²⁴Ne in the d5/2–s1/2–d3/2 shell model with pairing and quadrupole forces, spin 2

²⁴Ne is modelled as two protons and six neutrons outside an inert ¹⁶O core, in the finite basis of the orbits 0d5/2, 1s1/2 and 0d3/2 at ε = 0, 0.9 and 5.1 MeV. They interact only through isovector pairing of time-reversed states, with G = 0.8 MeV (so that a J = 0 pair in one orbit gains (j + ½)G), and the force −0.4 MeV·(r₁r₂/b²)² P₂(cos θ₁₂) between distinct nucleons, for oscillator orbitals of length b. Bound E, the lowest of the 1,320 levels with spin I = 2.

Bounds are rounded outwards (lower ones down, upper ones up). Gaps come from the printed numbers, and each set of other percentages is rounded to sum to 100%, counting any unlisted rest.

Diagonal elements of the interaction V, in MeV:
d5/2–d5/2, J = 0…5: −3.52, −0.74, −0.11, 0.46, 0.56, −0.40
d5/2–s1/2, J = 2, 3: 0.16, −0.80 (T = 0) and −0.16, 0.80 (T = 1)
d5/2–d3/2, J = 1…4: −0.87, 0.30, 0.43, −0.40 (T = 0) and −0.70, −0.08, 0.80, −0.16 (T = 1)
s1/2–s1/2, J = 0, 1: −0.80, 0
s1/2–d3/2, J = 1, 2: −0.80, −0.16 (T = 0) and 0.80, 0.16 (T = 1)
d3/2–d3/2, J = 0…3: −2.58, −0.20, 0.59, −0.20
Between J = 0 pairs in d5/2, s1/2, d3/2, V ≈ [−3.52, −2.77, −2.30; −2.77, −0.80, −2.26; −2.30, −2.26, −2.58].

Average over all determinants of protons (d5/2)², neutrons (d5/2)⁶. Pair counts times means of the unrounded V, isospin 0 then 1, are 7·(−0.160) + 21·0.064 for d5/2–d5/2. With Σε = 0, this centroid, taken without regard to spin, is 0.22.

H is the sum over 28 pairs of V + (ε₁ + ε₂)/7, whose lowest eigenvalues, with their (J, T), are at least −6.903 (0, 1), −2.204 (1, 0), −1.680 (3, 0) and −1.470 (2, 1). So E ≥ 28·(−6.903) ≥ −193.29. By Yang's bound one pair state holds at most 8·18/(2·24) = 3 pairs, so filling the multiplets gives E ≥ 9·(−6.903) + 9·(−2.204) + 10·(−1.680) ≥ −98.77.

Minimizing ⟨H⟩ over two-body density matrices that obey necessary conditions gives a lower bound. Coupled to good angular momentum, the matrix has 63 entries, with ⟨I²⟩ = 6 (which fixes the spin only on average) and ⟨T²⟩ ≥ 6. D, Q and G require ⟨O†O⟩ ≥ 0 for O = aa, a†a† and a†a, and T1 and T2 require ⟨O†O + OO†⟩ ≥ 0 for a†a†a† and a†a†a, in blocks labelled by the rank and isospin of O. Where a row's optimum clearly violates a block not yet imposed, one is named. The last row gives up isospin averaging, to fix exactly Z = 2 valence protons.
conditions | blocks, largest size | E ≥ | gap | violated eigenvalue | time
D | 10, 5 | −120.26 | 1071% | G(1, 0): −4.1 | 30 ms
DQ | 20, 5 | −118.68 | 1055% | G(1, 0): −3.0 | 30 ms
DG | 22, 8 | −24.14 | 137% | T2(1/2, 1/2): −0.19 | 60 ms
DQG | 32, 8 | −24.14 | 137% | T2(1/2, 1/2): −0.19 | 70 ms
+T1 | 45, 22 | −22.85 | 124% | T2(1/2, 1/2): −0.14 | 0.2 s
+T2 | 60, 66 | −16.02 | 58% | – | 0.9 s
+sharp Z | 64, 130 | −13.62 | 34% | – | 10 s
From above, diagonalization (6,303 states, 0.3 s) gives −10.07. So −13.62 ≤ E ≤ −10.07 MeV, with the lower bound from the +sharp Z row, whose own certificate isn't printed. Gaps to that upper bound are shares of 10.29 MeV, the trial state's gain below the centroid.

In the trial state, the DQG certificate's squares make up its gap of 14.07 MeV (G 64%, D 36%). Of its 12 G blocks, these matter most. Listed, from unrounded values, are the lowest eigenvalue at the DQ optimum, the MeV lost if the block is dropped, its squares' value in the trial state, and the main transitions in its leading square.
block | eigenvalue | loss | value | transitions
(3, 0) | −1.34 | 6.5 | 2.13 | 29% d5/2→d5/2, 26% s1/2→d5/2, 24% d5/2→s1/2
(1, 0) | −3.00 | 5.9 | 1.16 | 60% d3/2→d5/2, 28% d3/2→d3/2, 6% s1/2→s1/2
(2, 0) | −1.89 | 2.6 | 2.68 | 77% d3/2→d5/2, 11% d5/2→d5/2, 6% d5/2→d3/2
(1, 1) | −0.80 | 1.0 | 1.93 | 47% d3/2→d5/2, 27% s1/2→s1/2, 13% d5/2→d5/2
(5, 0) | −0.54 | 0.59 | 0.78 | 100% d5/2→d5/2
(4, 0) | −0.84 | 0.30 | 0.32 | 79% d3/2→d5/2, 20% d5/2→d3/2

The orbits' occupations (uncertified), and the number of pairs in the fullest J = 0 isotriplet:
optimum | d5/2 | s1/2 | d3/2 | pairs
DQ | 3.94 | 2.00 | 2.06 | 18.09
DQG | 4.88 | 1.51 | 1.61 | 3.08
+T1 | 4.65 | 1.44 | 1.91 | 3.09
+T2 | 5.61 | 1.32 | 1.07 | 2.46
diagonalization | 5.24 | 1.58 | 1.18 | 1.75

The lowest level of each of these spins, with the same H, has these two lower bounds and upper bound:
I | DQG | +T2, proton number fixed exactly | E ≤
0 | −24.87 | −14.62 | −13.43
2 | −24.14 | −13.62 | −10.07
4 | −22.33 | −11.10 | −6.99
6 | −19.07 | −6.77 | −1.79
8 | −14.13 | −0.29 | 3.17
10 | −7.40 | 9.08 | 9.97
These figures can't order I = 2 against I = 0. Above the I = 0 level, I = 4 lies at 2.33 to 7.63, I = 6 lies at 6.66 to 12.83 and I = 8 lies at 13.14 to 17.79 MeV, and I = 10 lies above it too. A mixture of the I = 0 and 10 trial states has the same ⟨I²⟩ as I = 2 and an energy of at most −12.15, so no further positivity condition could lift that spin's bound above that energy.